A sum of squares for free fermions on a graph of eight sites and nine bonds

The c are fermion operators, and n = c†c. There are N particles. Enclose the lowest eigenvalue E₀ of
  H = −n₂ − n₃ − n₆ − (2c†₁c₂ + 2c†₁c₃ − 2c†₂c₄ − 2c†₃c₅ + 2c†₄c₅ + 3c†₄c₆ + 3c†₅c₆ + 3c†₆c₇ − 2c†₆c₈ + h.c.); N = 6

Bounds are rounded outwards (lower ones down, upper ones up). Unless stated otherwise, percentages come from the rounded numbers as printed.

The aim is to write the energy as a constant plus squares A†A, whose means cannot be negative. H is unchanged by complex conjugation and the site permutation (2 3)(4 5). Average the ground state over the group that these generate, and write ≃ between operators that then have equal means. Then H ≃ −2n₂ − n₆ − 8c†₁c₂ + 8c†₂c₄ − 4c†₄c₅ − 12c†₄c₆ − 6c†₆c₇ + 4c†₆c₈. Take
  A₁ = c₂ + c₃ + 2c₄ + 2c₅ − 4c₆ + 4c₇ − 3c₈
    A₁†A₁ = n₂ + n₃ + 4n₄ + 4n₅ + 16n₆ + 16n₇ + 9n₈ + (c†₂c₃ + 2c†₂c₄ + 2c†₂c₅ − 4c†₂c₆ + 4c†₂c₇ − 3c†₂c₈ + 2c†₃c₄ + 2c†₃c₅ − 4c†₃c₆ + 4c†₃c₇ − 3c†₃c₈ + 4c†₄c₅ − 8c†₄c₆ + 8c†₄c₇ − 6c†₄c₈ − 8c†₅c₆ + 8c†₅c₇ − 6c†₅c₈ − 16c†₆c₇ + 12c†₆c₈ − 12c†₇c₈ + h.c.) ≃ 2n₂ + 8n₄ + 16n₆ + 16n₇ + 9n₈ + 2c†₂c₃ + 8c†₂c₄ + 8c†₂c₅ − 16c†₂c₆ + 16c†₂c₇ − 12c†₂c₈ + 8c†₄c₅ − 32c†₄c₆ + 32c†₄c₇ − 24c†₄c₈ − 32c†₆c₇ + 24c†₆c₈ − 24c†₇c₈
  A₂ = 3c†₁ + 6c†₃ − 3c†₅ − c†₆
    A₂†A₂ = 55 − 9n₁ − 36n₃ − 9n₅ − n₆ − (18c†₁c₃ − 9c†₁c₅ − 3c†₁c₆ − 18c†₃c₅ − 6c†₃c₆ + 3c†₅c₆ + h.c.) ≃ 55 − 9n₁ − 36n₂ − 9n₄ − n₆ − 36c†₁c₂ + 18c†₁c₄ + 6c†₁c₆ + 36c†₂c₄ + 12c†₂c₆ − 6c†₄c₆
  A₃ = c†₂ + c†₃ + 2c†₄ + 2c†₅ + 8c†₆ + 4c†₇ − 3c†₈
    A₃†A₃ = 99 − n₂ − n₃ − 4n₄ − 4n₅ − 64n₆ − 16n₇ − 9n₈ − (c†₂c₃ + 2c†₂c₄ + 2c†₂c₅ + 8c†₂c₆ + 4c†₂c₇ − 3c†₂c₈ + 2c†₃c₄ + 2c†₃c₅ + 8c†₃c₆ + 4c†₃c₇ − 3c†₃c₈ + 4c†₄c₅ + 16c†₄c₆ + 8c†₄c₇ − 6c†₄c₈ + 16c†₅c₆ + 8c†₅c₇ − 6c†₅c₈ + 32c†₆c₇ − 24c†₆c₈ − 12c†₇c₈ + h.c.) ≃ 99 − 2n₂ − 8n₄ − 64n₆ − 16n₇ − 9n₈ − 2c†₂c₃ − 8c†₂c₄ − 8c†₂c₅ − 32c†₂c₆ − 16c†₂c₇ + 12c†₂c₈ − 8c†₄c₅ − 64c†₄c₆ − 32c†₄c₇ + 24c†₄c₈ − 64c†₆c₇ + 48c†₆c₈ + 24c†₇c₈
  A₄ = 3c†₁ + 6c†₄ + 6c†₅ + 4c†₆
    A₄†A₄ = 97 − 9n₁ − 36n₄ − 36n₅ − 16n₆ − (18c†₁c₄ + 18c†₁c₅ + 12c†₁c₆ + 36c†₄c₅ + 24c†₄c₆ + 24c†₅c₆ + h.c.) ≃ 97 − 9n₁ − 72n₄ − 16n₆ − 72c†₁c₄ − 24c†₁c₆ − 72c†₄c₅ − 96c†₄c₆
  (Σn − 6) ≃ −6 + n₁ + 2n₂ + 2n₄ + n₆ + n₇ + n₈, whose mean is 0
Let W = A₁†A₁ + 4A₂†A₂ + A₃†A₃ + A₄†A₄ + 54(Σn − 6), and compare it with the energy term by term:
operator | coefficient in W | in 18H
c†₁c₂ | 4·(−36) = −144 | −144
c†₂c₄ | 8 + 4·36 − 8 = 144 | 144
c†₄c₅ | 8 − 8 − 72 = −72 | −72
c†₄c₆ | −32 + 4·(−6) − 64 − 96 = −216 | −216
c†₆c₇ | −32 − 64 = −96 | −108
c†₆c₈ | 24 + 48 = 72 | 72
n₂ | 2 + 4·(−36) − 2 + 54·2 = −36 | −36
n₆ | 16 + 4·(−1) − 64 − 16 + 54 = −14 | −18
c†₂c₃ | 2 − 2 = 0 | 0
c†₂c₅ | 8 − 8 = 0 | 0
c†₂c₆ | −16 + 4·12 − 32 = 0 | 0
c†₂c₇ | 16 − 16 = 0 | 0
c†₂c₈ | −12 + 12 = 0 | 0
n₄ | 8 + 4·(−9) − 8 − 72 + 54·2 = 0 | 0
c†₄c₇ | 32 − 32 = 0 | 0
c†₄c₈ | −24 + 24 = 0 | 0
n₇ | 16 − 16 + 54 = 54 | 0
c†₇c₈ | −24 + 24 = 0 | 0
n₈ | 9 − 9 + 54 = 54 | 0
n₁ | 4·(−9) − 9 + 54 = 9 | 0
c†₁c₄ | 4·18 − 72 = 0 | 0
c†₁c₆ | 4·6 − 24 = 0 | 0
1 | 4·55 + 99 + 97 + 54·(−6) = 92 | 0
So 18H ≃ W − 92 − 9n₁ − 4n₆ − 54n₇ − 54n₈ − 12c†₆c₇. As ⟨W⟩ ≥ 0 and products of n's have means in [0, 1] and the other terms in [−½, ½], E₀ ≥ (−92 − 9 − 4 − 54 − 54 − 6)/18 = −73/6 ≥ −12.1667.

For an upper bound, take the product (unnormalized; a ket lists its sites' occupations, and its own creation operators stand in the order of those sites):
  |1⟩ on site 1
  4|111010⟩ + 6|111001⟩ + 4|110110⟩ + 6|110101⟩ + 6|110011⟩ + 2|101110⟩ + 3|101101⟩ − 3|100111⟩ + 2|011110⟩ + 3|011101⟩ + 3|011011⟩ + |001111⟩ on sites 2, 3, 4, 5, 6 and 7, with ⟨c†₂c₄⟩ = ⟨c†₃c₅⟩ = −47/185, ⟨c†₄c₅⟩ = 52/185, ⟨c†₄c₆⟩ = ⟨c†₅c₆⟩ = 9/37, ⟨c†₆c₇⟩ = 12/37, ⟨n₂⟩ = ⟨n₃⟩ = 162/185, ⟨n₆⟩ = 19/37
  |1⟩ on site 8
The blocks are created one after another. Between two of them, hopping has mean 0, and densities are independent. This gives 8·(−47/185) − 4·(52/185) − 12·(9/37) − 6·(12/37) = −1484/185 from the hopping and −2·(162/185) − 19/37 = −419/185 from the site terms. So ⟨H⟩ = −1903/185 ≤ −10.2864.

Hence −12.1667 ≤ E₀ ≤ −10.2864, a gap of 23% of the energy that the trial state gains by hopping (8.022). Numerically (uncertified) E₀ ≈ −10.7976, so the lower bound has 73% of the slack. Of the unrounded lower bound's slack in the ground state, in shares rounded to add up, the squares in turn hold 16%, 1%, 5%, 4%, and the leftover terms 74%.